A moment bootstrap for the spinless t–V model on the hexagonal close-packed lattice at n = 3/4

Spinless fermions move on an infinite three-dimensional lattice with sites A and B in each cell. Each cell's bonds, with the far end's cell offset in brackets, are of two types:
  α: A–B, B–A(1,0,0), B–A(0,1,0), B–A(0,0,1), B–A(1,0,1), B–A(0,1,1)
  β: A–A(1,0,0), B–B(1,0,0), A–A(0,1,0), B–B(0,1,0), A–A(1,−1,0), B–B(1,−1,0)
Each site has twelve bonds.

  H = Σ_bonds [−t T_ij + V n_i n_j],

with T_ij = c†_i c_j + h.c. and n_i = c†_i c_i. Here t = 1 and V = 1.5. There are n = 3/4 fermions per site, or 3/2 per cell, and e is the ground-state energy per site. Which families of operators raise the lower bound on e most?

Bounds on e are rounded outwards (lower ones down, upper ones up), and a tiny safety margin can shift even round values. Gaps and percentages come from the rounded bounds.

For any operators O_a, the matrix ⟨O_a† O_b⟩ is positive semidefinite. The expectation values (moments) of a ground state averaged over the symmetries of H obey this. So the least energy of all symmetric moments that do, and that have the given density, is a lower bound, which a sum of squares certifies. Sites are named by position, so B100 is site B of cell (1,0,0). The equation of motion
  [c(A111), H] = −[c(B010) + c(A011) + c(B011) + c(A021) + c(B100) + c(A101) + c(B101) + c(B110) + c(B111) + c(A121) + c(A201) + c(A211)] + 1.5 [n(B010) + n(A011) + n(B011) + n(A021) + n(B100) + n(A101) + n(B101) + n(B110) + n(B111) + n(A121) + n(A201) + n(A211)] c(A111)
suggests which O to try.

Positive density matrices on single bonds, kept throughout, give e ≥ 1.4999. At that optimum the amplitudes g = ⟨c†_i c_j⟩ around a site have Σg² = 12 × 0.250² ≈ 0.750, above Pauli's limit ⟨n⟩(1 − ⟨n⟩) = 0.750 × 0.250 ≈ 0.188. Operators are taken from windows: those of radius 0 to 2, counted in bonds, around the site A000 hold 1, 13 and 57 sites. Taking as O every c_i and c†_i in the largest window gives 3.5931. With windows of radius 0, 1 and 2 this bound is 1.4999, 3.4999 and 3.5931.

Upper bounds come from trial states. Uncorrelated sites, filled at random, have energy 5.0625. A Hartree–Fock state with about equal densities on all sites gives e ≤ 4.1673. Separate rods holding 11/18 of the bonds, in matrix-product states of bond dimension 50, give e ≤ 4.3346. A gap is the distance from a lower bound to 4.1673, relative to the energy 5.0625 − 4.1673 = 0.8952 gained over the uncorrelated sites.

Each round now tries every remaining family and keeps the best. One-site operators fill the window of radius 2, and the others that of radius 1, which has 36 bonds. Here a pair i, j is a bond; a triple i, j, k is any three connected sites; l is two bonds from i; ñ_i = n_i − ½. Adjoints are included. The 6-site ρ is the density matrix of the sites B000 A010 B010 A100 B100 A110. A ground state also has ⟨[H, O]⟩ = 0, which is tried for number-conserving O of low degree whose equation needs no new moments. Each entry is the rise of the rounded lower bound, in percent of the distance 0.5742 from 3.5931 to the upper bound, and 0 stands for anything under 0.05.
family | new moments at first | round 1 | round 2 | round 3 | round 4 | round 5
{n_i, c†_i c_j} | 180 | 30.9 | 6.4 | 0.1 | kept | kept
c_i c_j | 47 | 0.1 | 0 | 0 | 0 | 0
ñ_i c_j | 273 | 45.5 | kept | kept | kept | kept
ñ_i ñ_j | 43 | 0 | 0 | 0 | 0.1 | 0.1
c_i c_j c_k | 856 | 0 | 0.2 | 0.1 | 0.1 | 0.1
c†_i c_l | 132 | 0 | 0 | 0 | 0.4 | kept
c_i c_l | 90 | 0 | 0 | 0 | 0 | 0
ñ_i c_l | 454 | 1.4 | 11.5 | kept | kept | kept
6-site ρ | 61 | 8.3 | 0.2 | 0 | 0.1 | 0
⟨[H, O]⟩ = 0 | 0 | no equations | 0.1 | 0 | 0 | 0
Once ñ_i c_j is in, the gain from ñ_i c_l grows from 1.4% to 11.5%. Most of what {n_i, c†_i c_j} offered in round 1 is also supplied by ñ_i c_j. Most of what 6-site ρ offered in round 1 is also supplied by ñ_i c_j.

In the ladder each row adds to those above it. The last columns are some uncertified means at one optimum. Sums and limits use their unrounded values.
added | moments | largest matrix | seconds for this solve alone | lower bound | gap | T_ij on α | n_i n_j on α | T_ij on β | n_i n_j on β | Σg² | Pauli's limit
bonds only | 5 | 2 | <0.1 | 1.4999 | 298% | 0.500 | 0.500 | 0.500 | 0.500 | 0.750 | 0.188
c_i | 37 | 57 | 0.1 | 3.5931 | 64% | 0.141 | 0.500 | 0.161 | 0.500 | 0.069 | 0.188
ñ_i c_j | 310 | 129 | 1 | 3.8542 | 35% | 0.137 | 0.523 | 0.144 | 0.521 | 0.059 | 0.188
ñ_i c_l | 753 | 213 | 7 | 3.9202 | 28% | 0.131 | 0.527 | 0.139 | 0.525 | 0.055 | 0.188
{n_i, c†_i c_j} | 873 | 213 | 8 | 3.9207 | 28% | 0.132 | 0.528 | 0.141 | 0.526 | 0.056 | 0.188
c†_i c_l | 1009 | 214 | 11 | 3.9230 | 27% | 0.132 | 0.529 | 0.142 | 0.526 | 0.057 | 0.188
ñ_i ñ_j | 1094 | 250 | 13 | 3.9236 | 27% | 0.132 | 0.529 | 0.142 | 0.526 | 0.057 | 0.188
all the others at once | 1642 | 250 | 15 | 3.9250 | 27% | 0.132 | 0.529 | 0.142 | 0.526 | 0.057 | 0.188

From the bound 3.9236 after round 5, leaving out c_i costs 0.0732; ñ_i c_j costs 0.0637; ñ_i c_l costs 0.0178; {n_i, c†_i c_j} costs 0.0034; c†_i c_l costs 0.0026; ñ_i ñ_j costs 0.0006.

The gap 0.2423 of the best bound splits among the terms of H by the difference of their uncertified means:
term | coefficient per site | mean in the bound | in the best trial state | part of the gap
T_ij on α bonds | −3 | 0.1323 | 0.1422 | −0.030
n_i n_j on α bonds | 4.5 | 0.5289 | 0.5575 | 0.129
T_ij on β bonds | −3 | 0.1422 | 0.1412 | 0.003
n_i n_j on β bonds | 4.5 | 0.5264 | 0.5575 | 0.140

Result: 3.9250 ≤ e ≤ 4.1673, a gap of 27%.